Two fermions and an impurity in a one-dimensional trap

Two identical fermions A of mass 1 and an atom B of mass 2 move on a continuous line, each in a harmonic trap with ħ = ω = 1. Pairs repel by gδ(x − x′), with g(AB) = 2. E is the lowest level of even parity of the internal motion, without the centre of mass's ½.

Bounds are rounded outwards (lower ones down, upper ones up). Gaps come from the printed numbers.

In mass-scaled coordinates this is a plane oscillator, where a pair of reduced mass μ makes a δ line of strength γ = g√μ: 2√(2/3) = 1.6330 for AB. Each ordering fills a wedge of angle φ, with cos²φ = (1/2) × (2/3)/1² = 1/3 (54.736°) for AAB and cos²φ = (2/3) × (2/3)/2² = 1/9 (70.529°) for ABA. Free levels are 3, 5, 5, 7, 7, 7, 9, 9, …, and hard cores on all three pairs give 1 + 180°/54.736° in AAB, so 3 ≤ E ≤ 4.289.

In the free state with (1, 1) quanta along and across AA, √π V = 2 × 1.6330 × 2/3 ≈ 2.177, so first order estimates 3 + 2.177/√π = 4.228.

Weinstein weakens each line by letting it act on only n Hermite modes. With G their free resolvent, each negative eigenvalue of 1/γ + G(ε) is a level lifted above ε. Take ε = 3.25 and the mode exp(−x²/2), which leaves 2.75 for the motion across. On one line G = Γ(−1.125)/2Γ(−0.625) = −1.0215. Between lines √π G = Σⱼ C(2j, j) 4⁻ʲ cos²ʲφ/(2j + 1 − ε):
AB and the other AB: −1/2.25 − (1/18)/0.25 + (1/216)/1.75 + (5/11664)/3.75 + 4.17×10⁻⁵/5.75 + …, so the whole series gives G = −0.3746.
On the normalized difference of the AB modes, 1/γ + G = 0.6124 − 1.0215 + 0.3746 ≈ −0.035. Of one free level under 3.25, none can stay, so E ≥ 3.25. At 3.3, 0.137 lifts zero of one, too few.

Rayleigh–Ritz with polynomials in each wedge's polar coordinates gives upper bounds. Gaps are relative to the shift from 3, about 0.724.
n | trial functions | lower | upper | gap | time
1 | hard cores | 3.25 | 4.29 | 144% | 40 ms
2 | 10 | 3.722 | 3.762 | 5.5% | 40 ms
4 | 36 | 3.723648 | 3.723670 | 0.0030% | 50 ms
8 | 78 | 3.72366471 | 3.72366553 | 0.00011% | 60 ms
So 3.72366471 ≤ E ≤ 3.72366553.

The same methods enclose the other low levels of this symmetry.
level | free | bounds (lower at n = 8) | all cores hard
second | 5 | [5.350992, 5.350993] | 1 + 360°/70.529° ≈ 6.104 in ABA
third | 5 | [5.692122, 5.692127] | 3 + 180°/54.736° ≈ 6.289 in AAB
fourth | 7 | [7.175558, 7.175559] | 1 + 360°/54.736° ≈ 7.577 in AAB
fifth | 7 | [7.321594, 7.321596] | 3 + 360°/70.529° ≈ 8.104 in ABA
sixth | 7 | [7.666046, 7.666059] | 5 + 180°/54.736° ≈ 8.289 in AAB

Scaling all couplings:
g(AB) | lower at n = 16 | upper
0.2 | 3.1161094 | 3.1161095
1 | 3.4656717 | 3.4656718
4 | 3.9632975 | 3.9632977
20 | 4.2215862 | 4.2215865